15 strictly correlated electrons in a dome-shaped cloud with a Gaussian core

In continuous three-dimensional space, 15 electrons have a density ρ that is the sum of a part ∝ exp(−r²), holding 3, and a part ∝ (1 − r²/16)³ for r < 4, holding 12. Pairs at distance d repel with w = exp(−d/2)/d. V is the least mean repulsion of any plan, a joint distribution of the 15 positions with density ρ.

Bounds on V are rounded outwards (lower ones down, upper ones up), and percentages come from the printed numbers unless stated otherwise.

A first bound uses only ∫r²ρ = 3·1.5 + 12·(48/11) = 1251/22. As Σ_{i<j} d² = 15Σ|r_i|² − |Σr_i|², the mean d² of the 105 pairs is at most (1/7)·(1251/22) ≈ 8.12, and since w is falling and convex in d², V is at least 105 times w at that d²: V ≥ 8.8.

Upper bounds. The mean number N(r) within r is 1, 2, … at r = 0.705, 0.929, 1.11, 1.27, 1.42, 1.56, 1.71, 1.85, 2.00, 2.15, 2.31, 2.48, 2.69, 2.96. Cut ρ into 1500 thin shells of equal weight, deal them into 100 equally likely configurations, optimize each one's angles and rotate it at random. Placing electrons at N(r) = t, 1 + t, 2 + t, … for 0 < t < 1 gives V ≤ 14.721, the zigzag t, 2 − t, 2 + t, 4 − t, 4 + t, … gives 14.674, and annealing the deal gives 14.658 (19 s).

Lower bounds. Suppose w ≥ g = u(r) + u(r′) + Σ_{l≤L} K_l(r, r′) P_l(cos θ) at all radii and mutual angles θ, where each kernel K_l is positive semidefinite. Summed over all pairs and self-pairs, its term is a sum of squared multipole moments, which average at least those of ρ (zero for l > 0). So V ≥ 14∫ρu + ½∬ρρK₀ − ½Σ∫ρK_l(r, r). A semidefinite program finds g in 20 radial splines, and interval arithmetic checks it everywhere, lowering it slightly where needed. Gaps to the best plan are relative to its repulsion:
L | unknowns | V ≥ | gap | time | g at r = r′ = 1.8
0 | 210 | 7.015 | 52% | 4 s | 0.0459
1 | 420 | 12.549 | 14% | 7 s | 0.1092 + 0.1055 cos θ
2 | 630 | 13.954 | 4.8% | 10 s | 0.1365 + 0.1488 cos θ + 0.0582 P₂
3 | 840 | 14.542 | 0.79% | 9 s | 0.1576 + 0.1897 cos θ + 0.1046 P₂ + 0.0391 P₃
4 | 1050 | 14.614 | 0.30% | 11 s | 0.1656 + 0.2047 cos θ + 0.1255 P₂ + 0.0547 P₃ + 0.0141 P₄
6 | 1470 | 14.615 | 0.29% | 17 s | 0.1655 + 0.2046 cos θ + 0.1254 P₂ + 0.0545 P₃ + 0.0139 P₄ + 0.0002 P₆
Terms of g under 0.00005 in size are left out.

So 14.615 ≤ V ≤ 14.658. What follows is uncertified. In the best plan, multipole fluctuations account for 4% of the unrounded gap (l = 0), 4% (l = 1), 12% (l = 2), 12% (l = 3) and 7% (l = 4). The rest is any other l, w − g on the plan's pairs, and discretization.

The bound's derivative approximates the Kantorovich potential v = δV/δρ; a trap −v would balance the repulsion. The last three columns are averages over the best plan, for an electron at r and for the count within r:
r | N(r) | ρ | v − v(3.4) | outward force | distance to nearest neighbour | count's variance
0.39 | 0.19 | 0.75 | 3.32 | 0.79 | 1.3 | 0.2
0.58 | 0.59 | 0.66 | 3.14 | 1.1 | 1.3 | 0.2
0.95 | 2.11 | 0.47 | 2.66 | 1.4 | 1.3 | 0.7
1.2 | 3.57 | 0.35 | 2.29 | 1.5 | 1.4 | 0.5
1.4 | 4.88 | 0.27 | 1.99 | 1.5 | 1.4 | 0.2
1.7 | 6.95 | 0.19 | 1.55 | 1.4 | 1.5 | 1.7
1.9 | 8.34 | 0.15 | 1.28 | 1.3 | 1.6 | 1.3
2.1 | 9.68 | 0.12 | 1.04 | 1.2 | 1.7 | 0.4
2.4 | 11.53 | 0.079 | 0.717 | 0.97 | 1.9 | 1.8
2.7 | 13.05 | 0.048 | 0.449 | 0.80 | 2.0 | 1.7
3.1 | 14.38 | 0.019 | 0.166 | 0.61 | 2.3 | 0.3
3.4 | 14.85 | 0.0063 | 0 | 0.49 | 2.6 | 0.1

How closely the rounded series for g follow w at r = r′ = 1.8:
θ | w | L = 1 | L = 2 | L = 4 | L = 6
15° | 1.6825 | 0.2111 | 0.3326 | 0.5299 | 0.5294
30° | 0.6736 | 0.2006 | 0.3017 | 0.4394 | 0.4390
45° | 0.3645 | 0.1838 | 0.2563 | 0.3263 | 0.3262
60° | 0.2259 | 0.1620 | 0.2036 | 0.2243 | 0.2243
75° | 0.1525 | 0.1365 | 0.1518 | 0.1516 | 0.1516
90° | 0.1100 | 0.1092 | 0.1074 | 0.1081 | 0.1080
105° | 0.0840 | 0.0819 | 0.0747 | 0.0834 | 0.0832
120° | 0.0675 | 0.0565 | 0.0548 | 0.0674 | 0.0674
150° | 0.0505 | 0.0178 | 0.0440 | 0.0493 | 0.0492
180° | 0.0459 | 0.0037 | 0.0459 | 0.0458 | 0.0459

Each program's dual is a relaxed pair distribution. In any plan 15 + 2⟨Σ_{i<j} P_l(cos θ)⟩ is a mean square, but these distributions need to keep it nonnegative only for l ≤ L:
l | L = 1 | L = 2 | L = 4 | L = 6 | plan
1 | 0.5 | 0.02 | 0.1 | 0.1 | 0.1
2 | −86 | 1.7 | 0.3 | 0.3 | 0.8
3 | 35 | −78 | 4 | 4 | 4
4 | 85 | 90 | 2.9 | 2.7 | 1.4
5 | −9 | 5 | 2.0 | 5 | 4
6 | −37 | 62 | 61 | 61 | 54